Overlapping pair projectors on a graph of eight sites and nine bonds

Each site has d states, and Pᵢⱼ projects two sites on the pair state (i,j) = Σₖ|kk⟩/√d. Enclose the lowest eigenvalue E₀ of
  (a) H = −2P₁₂ − 2P₁₃ − 2P₂₄ − 3P₃₄ − 4P₃₅ − 4P₄₆ − 2P₅₆ − 4P₆₇ − 4P₇₈, with d = 3
  (b) H = −4P₁₂ − 4P₁₃ − P₂₄ − 2P₃₄ − 4P₃₅ − 4P₄₆ − 4P₅₆ − P₆₇ − 2P₇₈, with d = 3
  (c) H = −2P₁₂ − 2P₁₃ − 4P₂₄ − 2P₃₄ − 3P₃₅ − 4P₄₆ − 4P₅₆ − 3P₆₇ − 3P₇₈, with d = 3

Bounds, including intermediate ones, are rounded outwards (lower ones down, upper ones up). Percentages come from the rounded numbers as printed.

(a) Giving each term its own lowest eigenvalue, E₀ ≥ −27. Two projectors that share a site obey PP′P = P/d², so their ranges overlap by 1/d. Divide each bond's coupling into weights w for its two ends. Around one site, Σ wP is then at most the top eigenvalue of the Gram matrix with diagonal w and other entries √(ww′)/d. That matrix is diagonal plus rank one, so a number λ, no less than any w, is at least that eigenvalue if Σ w/(dλ − (d − 1)w) ≤ 1. Split −H into the left sides of
  2P₁₂ + (3/2)P₂₄ ≤ 2.38, as 2/3.14 + 1.5/4.14 ≤ 0.9993
  2P₁₃ + (5/2)P₃₄ + 4P₃₅ ≤ 5.01, as 2/11.03 + 2.5/10.03 + 4/7.03 ≤ 0.9996
  (1/2)P₂₄ + (1/2)P₃₄ + P₄₆ ≤ 1.21, as 0.5/2.63 + 0.5/2.63 + 1/1.63 ≤ 0.9938
  3P₄₆ + 2P₅₆ + (3/2)P₆₇ ≤ 3.81, as 3/5.43 + 2/7.43 + 1.5/8.43 ≤ 0.9997
  (5/2)P₆₇ + 4P₇₈ ≤ 4.55, as 2.5/8.65 + 4/5.65 ≤ 0.9970
So E₀ ≥ −16.96.

For an upper bound, take 4a + 2b + c with a = (1,2)(3,5)(4,6)(7,8), b = (1,2)(3,4)(5,6)(7,8), c = (1,2)(3,5)(4,8)(6,7). Two such products, drawn together, form loops, and overlap by d^(loops − pairs). Pᵢⱼ multiplies that by 1 if i and j are an odd number of steps apart on a loop, by 1/d if an even number, and by 1/d² if on different loops. So
  ⟨a|H|a⟩ = −(14 + 13/9) = −139/9
  ⟨a|b⟩ = 1/3, ⟨a|H|b⟩ = −(1/3)(19 + 8/9) = −179/27
  ⟨a|c⟩ = 1/3, ⟨a|H|c⟩ = −(1/3)(18 + 9/9) = −19/3
  ⟨b|H|b⟩ = −(11 + 16/9) = −115/9
  ⟨b|c⟩ = 1/9, ⟨b|H|c⟩ = −(1/9)(23 + 4/9) = −211/81
  ⟨c|H|c⟩ = −(10 + 17/9) = −107/9
and ⟨H⟩ = [16·(−139/9) + 16·(−179/27) + 8·(−19/3) + 4·(−115/9) + 4·(−211/81) − 107/9]/[16 + 16·(1/3) + 8·(1/3) + 4 + 4·(1/9) + 1] ≤ −16.2092.

Hence −16.96 ≤ E₀ ≤ −16.2092, a gap of 5.7% of the trial energy's depth below the spectrum's mean (at −3). Numerically (uncertified) E₀ ≈ −16.5484, so the lower bound has 55% of the slack.

(b) Term by term, E₀ ≥ −26. Split −H into the left sides of
  (5/2)P₁₂ + (3/2)P₁₃ ≤ 2.82, as 2.5/3.46 + 1.5/5.46 ≤ 0.9973
  (3/2)P₁₂ + P₂₄ ≤ 1.73, as 1.5/2.19 + 1/3.19 ≤ 0.9985
  (5/2)P₁₃ + 2P₃₄ + (7/2)P₃₅ ≤ 4.61, as 2.5/8.83 + 2/9.83 + 3.5/6.83 ≤ 0.9991
  (1/2)P₃₅ + (1/2)P₅₆ ≤ 2/3, as 0.5/1 + 0.5/1 = 1
  4P₄₆ + (7/2)P₅₆ + (1/2)P₆₇ ≤ 5.12, as 4/7.36 + 3.5/8.36 + 0.5/14.36 ≤ 0.9970
  (1/2)P₆₇ + 2P₇₈ ≤ 2.08, as 0.5/5.24 + 2/2.24 ≤ 0.9883
So E₀ ≥ −1277/75 ≥ −17.0267.

For an upper bound, take 4a + 2b + c with a = (1,2)(3,5)(4,6)(7,8), b = (1,2)(3,4)(5,6)(7,8), c = (1,3)(2,4)(5,6)(7,8). So
  ⟨a|H|a⟩ = −(14 + 12/9) = −46/3
  ⟨a|b⟩ = 1/3, ⟨a|H|b⟩ = −(1/3)(20 + 6/9) = −62/9
  ⟨a|c⟩ = 1/9, ⟨a|H|c⟩ = −(1/9)(25 + 1/9) = −226/81
  ⟨b|H|b⟩ = −(12 + 14/9) = −122/9
  ⟨b|c⟩ = 1/3, ⟨b|H|c⟩ = −(1/3)(17 + 9/9) = −6
  ⟨c|H|c⟩ = −(11 + 15/9) = −38/3
and ⟨H⟩ = [16·(−46/3) + 16·(−62/9) + 8·(−226/81) + 4·(−122/9) + 4·(−6) − 38/3]/[16 + 16·(1/3) + 8·(1/9) + 4 + 4·(1/3) + 1] ≤ −16.4159.

Hence −17.0267 ≤ E₀ ≤ −16.4159, a gap of 4.5% of the trial energy's depth below the spectrum's mean (at −26/9). Numerically E₀ ≈ −16.6385, so the lower bound has 64% of the slack.

(c) Term by term, E₀ ≥ −27. Split −H into the left sides of
  2P₁₂ + 2P₂₄ ≤ 8/3, as 2/4 + 2/4 = 1
  2P₁₃ + P₃₄ + 2P₃₅ ≤ 2.91, as 2/4.73 + 1/6.73 + 2/4.73 ≤ 0.9943
  2P₂₄ + P₃₄ + (3/2)P₄₆ ≤ 2.62, as 2/3.86 + 1/5.86 + 1.5/4.86 ≤ 0.9975
  P₃₅ + P₅₆ ≤ 4/3, as 1/2 + 1/2 = 1
  (5/2)P₄₆ + 3P₅₆ + (3/2)P₆₇ ≤ 4.06, as 2.5/7.18 + 3/6.18 + 1.5/9.18 ≤ 0.9971
  (3/2)P₆₇ + 3P₇₈ ≤ 3.29, as 1.5/6.87 + 3/3.87 ≤ 0.9936
So E₀ ≥ −16.88.

For an upper bound, take 2a + 2b + c with a = (1,3)(2,4)(5,6)(7,8), b = (1,2)(3,5)(4,6)(7,8), c = (1,2)(3,4)(5,6)(7,8). So
  ⟨a|H|a⟩ = −(13 + 14/9) = −131/9
  ⟨a|b⟩ = 1/9, ⟨a|H|b⟩ = −(1/9)(24 + 3/9) = −73/27
  ⟨a|c⟩ = 1/3, ⟨a|H|c⟩ = −(1/3)(17 + 10/9) = −163/27
  ⟨b|H|b⟩ = −(12 + 15/9) = −41/3
  ⟨b|c⟩ = 1/3, ⟨b|H|c⟩ = −(1/3)(18 + 9/9) = −19/3
  ⟨c|H|c⟩ = −(11 + 16/9) = −115/9
and ⟨H⟩ = [4·(−131/9) + 8·(−73/27) + 4·(−163/27) + 4·(−41/3) + 4·(−19/3) − 115/9]/[4 + 8·(1/9) + 4·(1/3) + 4 + 4·(1/3) + 1] = −1771/113 ≤ −15.6725.

Hence −16.88 ≤ E₀ ≤ −15.6725, a gap of 9.5% of the trial energy's depth below the spectrum's mean (at −3). Numerically E₀ ≈ −16.1883, so the lower bound has 57% of the slack.